A sum of squares for a cluster–Ising model on a tree of five sites

Each site has a spin ½ with Pauli matrices X, Y, Z, and a string is a product of these. Enclose the lowest eigenvalue E₀ of
  (a) H = −X₁Z₂ − Z₁X₂Z₃Z₄ − Z₂X₃ − Z₂X₄Z₅ − Z₄X₅ + 2Z₁Z₂ + 2Z₂Z₃ + 2Z₂Z₄ + 2Z₄Z₅
  (b) H = −X₁Z₂ − 2Z₁X₂Z₃Z₄ − Z₂X₃ − Z₂X₄Z₅ − Z₄X₅ − Y₁Y₂ − Y₂Y₃ − 2Y₂Y₄ − Y₄Y₅

Bounds are rounded outwards (lower ones down, upper ones up). Unless stated otherwise, percentages come from the rounded numbers as printed.

(a) Giving each term its own lowest eigenvalue, E₀ ≥ −13. The aim is to write the energy as a constant plus squares A†A, whose means cannot be negative. H is unchanged by the site permutation (1 3). Average the ground state over the group that this generates, and write ≃ between operators that then have equal means. Then H ≃ −2X₁Z₂ − Z₁X₂Z₃Z₄ − Z₂X₄Z₅ − Z₄X₅ + 4Z₁Z₂ + 2Z₂Z₄ + 2Z₄Z₅. In A†A, two strings with real coefficients leave a cross term only if they commute, and a relative factor i reverses that. Take
  A₁ = 4 + 2Z₂Z₄ − 2iY₄Z₅ + Z₂X₅ − 2Z₂Z₅ − Z₁Y₂Y₃Z₄
    A₁†A₁ = 30 + 16Z₂Z₄ + 8Z₂X₅ − 16Z₂Z₅ − 8Z₁Y₂Y₃Z₄ − 8Z₂X₄Z₅ + 4Z₄X₅ − 8Z₄Z₅ − 4Z₂Y₄Y₅ + 4Z₁Y₂Y₃X₄Z₅ ≃ 30 + 16Z₂Z₄ + 8Z₂X₅ − 16Z₂Z₅ − 8Y₁Y₂Z₃Z₄ − 8Z₂X₄Z₅ + 4Z₄X₅ − 8Z₄Z₅ − 4Z₂Y₄Y₅ + 4Y₁Y₂Z₃X₄Z₅
  A₂ = 5Z₂Z₄ − iZ₁Y₂Z₃ − 2X₃Z₄ + 4Z₃Z₄ + X₁X₄Z₅
    A₂†A₂ = 47 − 10Z₁X₂Z₃Z₄ − 20Z₂X₃ + 40Z₂Z₃ + 4Z₁Y₂Y₃Z₄ − 2Y₁Y₂Z₃X₄Z₅ ≃ 47 − 10Z₁X₂Z₃Z₄ − 20X₁Z₂ + 40Z₁Z₂ + 4Y₁Y₂Z₃Z₄ − 2Y₁Y₂Z₃X₄Z₅
  A₃ = 2Z₂ + 6Z₄ + 4Z₅ − 2X₅ − iZ₂Y₄Z₅
    A₃†A₃ = 61 + 24Z₂Z₄ + 16Z₂Z₅ − 8Z₂X₅ + 48Z₄Z₅ − 24Z₄X₅ − 12Z₂X₄Z₅ + 4Z₂Y₄Y₅
Let W = A₁†A₁ + 2A₂†A₂ + A₃†A₃, and compare it with the energy term by term:
operator | coefficient in W | in 20H
X₁Z₂ | 2·(−20) = −40 | −40
Z₁X₂Z₃Z₄ | 2·(−10) = −20 | −20
Z₂X₄Z₅ | −8 − 12 = −20 | −20
Z₄X₅ | 4 − 24 = −20 | −20
Z₁Z₂ | 2·40 = 80 | 80
Z₂Z₄ | 16 + 24 = 40 | 40
Z₄Z₅ | −8 + 48 = 40 | 40
Z₂X₅ | 8 − 8 = 0 | 0
Z₂Z₅ | −16 + 16 = 0 | 0
Y₁Y₂Z₃Z₄ | −8 + 2·4 = 0 | 0
Z₂Y₄Y₅ | −4 + 4 = 0 | 0
Y₁Y₂Z₃X₄Z₅ | 4 + 2·(−2) = 0 | 0
1 | 30 + 2·47 + 61 = 185 | 0
So 20H ≃ W − 185. As ⟨W⟩ ≥ 0, E₀ ≥ −37/4 = −9.25.

For an upper bound, take these blocks side by side (unnormalized, with Z = 1 on ↑):
  |↑↑⟩ + 4|↓↑⟩ on sites 1 and 2, with ⟨Z₂⟩ = 1, ⟨X₁Z₂⟩ = 8/17, ⟨Z₁X₂⟩ = 0, ⟨Z₁Z₂⟩ = −15/17
  |↑⟩ + 4|↓⟩ on site 3, with ⟨X₃⟩ = 8/17, ⟨Z₃⟩ = −15/17
  |↑↑⟩ + |↑↓⟩ + 7|↓↑⟩ − 2|↓↓⟩ on sites 4 and 5, with ⟨Z₄⟩ = −51/55, ⟨X₄Z₅⟩ = 18/55, ⟨Z₄X₅⟩ = 6/11, ⟨Z₄Z₅⟩ = −9/11
A term's mean is the product of its parts' means in the blocks. This gives ⟨H⟩ = −8/17 − 8/17 − 18/55 − 6/11 + 2·(−15/17) + 2·(−15/17) + 2·(−51/55) + 2·(−9/11) = −1652/187 ≤ −8.8342.

Hence −9.25 ≤ E₀ ≤ −8.8342, a gap of 4.7% of the trial energy's depth below the spectrum's mean (at 0). Numerically (uncertified) E₀ ≈ −8.9930, so the lower bound has 62% of the slack. Of the unrounded lower bound's slack in the ground state, in shares rounded to add up, the squares in turn hold 50%, 37%, 13%.

(b) Term by term, E₀ ≥ −11. Average as before. Then H ≃ −2X₁Z₂ − 2Z₁X₂Z₃Z₄ − Z₂X₄Z₅ − Z₄X₅ − 2Y₁Y₂ − 2Y₂Y₄ − Y₄Y₅. Take
  A₁ = 4Z₂X₃ − 3Z₂X₄Z₅ − 3X₂Z₃
    A₁² = 34 − 24X₃X₄Z₅ − 24Y₂Y₃ ≃ 34 − 24X₁X₄Z₅ − 24Y₁Y₂
  A₂ = 2 − 2Z₁X₂Z₃Z₄ − Y₄Y₅
    A₂² = 9 − 8Z₁X₂Z₃Z₄ − 4Y₄Y₅
  A₃ = 4 − Z₂X₃ − 2Z₄X₅ − 2Y₂Y₄ − Y₃Y₄
    A₃² = 26 − 8Z₂X₃ − 16Z₄X₅ − 16Y₂Y₄ − 8Y₃Y₄ + 4Z₂X₃Z₄X₅ + 4Y₂Y₃ ≃ 26 − 8X₁Z₂ − 16Z₄X₅ − 16Y₂Y₄ − 8Y₁Y₄ + 4X₁Z₂Z₄X₅ + 4Y₁Y₂
  A₄ = 3X₁Z₂ − 2Z₄X₅ + 2iX₁X₂Y₃
    A₄†A₄ = 17 − 12X₁Z₂Z₄X₅ − 12Y₂Y₃ ≃ 17 − 12X₁Z₂Z₄X₅ − 12Y₁Y₂
  A₅ = 4Y₁ − 9Y₂ + 3Y₄ + 4iX₂X₃ + 3iX₂X₄Z₅ − iZ₂Z₄Z₅
    A₅†A₅ = 132 − 72Y₁Y₂ + 24Y₁Y₄ − 48Y₂Y₄ − 72Z₂X₃ − 48Z₂X₄Z₅ + 24X₃X₄Z₅ ≃ 132 − 72Y₁Y₂ + 24Y₁Y₄ − 48Y₂Y₄ − 72X₁Z₂ − 48Z₂X₄Z₅ + 24X₁X₄Z₅
Let W = A₁² + 12A₂² + 3A₃² + A₄†A₄ + A₅†A₅:
operator | in W | in 48H
X₁Z₂ | 3·(−8) − 72 = −96 | −96
Z₁X₂Z₃Z₄ | 12·(−8) = −96 | −96
Z₂X₄Z₅ | −48 | −48
Z₄X₅ | 3·(−16) = −48 | −48
Y₁Y₂ | −24 + 3·4 − 12 − 72 = −96 | −96
Y₂Y₄ | 3·(−16) − 48 = −96 | −96
Y₄Y₅ | 12·(−4) = −48 | −48
X₁X₄Z₅ | −24 + 24 = 0 | 0
Y₁Y₄ | 3·(−8) + 24 = 0 | 0
X₁Z₂Z₄X₅ | 3·4 − 12 = 0 | 0
1 | 34 + 12·9 + 3·26 + 17 + 132 = 369 | 0
So 48H ≃ W − 369. Thus E₀ ≥ −123/16 = −7.6875.

For an upper bound, start from the uniform mixture with Y₁Y₂ = Y₂Y₃ = Z₁X₂Z₃Z₄ = Y₂Y₄ = 1. With c = cos θ and s = sin θ, U = exp(iθG/2) has U†PU = cP + i·sPG if P anticommutes with G. Apply U in turn for
  G = Y₂X₄X₅, c₁ = 15/17, s₁ = −8/17
  G = X₂Y₃X₄Z₅, c₂ = 15/17, s₂ = −8/17
  G = Z₁X₂Z₃X₄Y₅, c₃ = 15/17, s₃ = 8/17
  G = X₁X₂Y₄, c₄ = 24/25, s₄ = −7/25
Only products of the fixed strings have nonzero means in the starting state, so ⟨X₁Z₂⟩ = −c₁s₄ = 21/85, ⟨Z₁X₂Z₃Z₄⟩ = c₃ = 15/17, ⟨Z₂X₃⟩ = 0, ⟨Z₂X₄Z₅⟩ = −s₂ = 8/17, ⟨Z₄X₅⟩ = −s₁c₄ = 192/425, ⟨Y₁Y₂⟩ = c₂ = 15/17, ⟨Y₂Y₃⟩ = c₂c₄ = 72/85, ⟨Y₂Y₄⟩ = c₁c₄ = 72/85, ⟨Y₄Y₅⟩ = s₃ = 8/17. This gives ⟨H⟩ = −21/85 − 2·(15/17) − 8/17 − 192/425 − 15/17 − 72/85 − 2·(72/85) − 8/17 = −2902/425 ≤ −6.8282.

Hence −7.6875 ≤ E₀ ≤ −6.8282, a gap of 13% of the trial energy's depth below the spectrum's mean (at 0). Numerically E₀ ≈ −7.4516, so the upper bound has 73% of the slack. The squares hold 34%, 6%, 13%, 8%, 39%.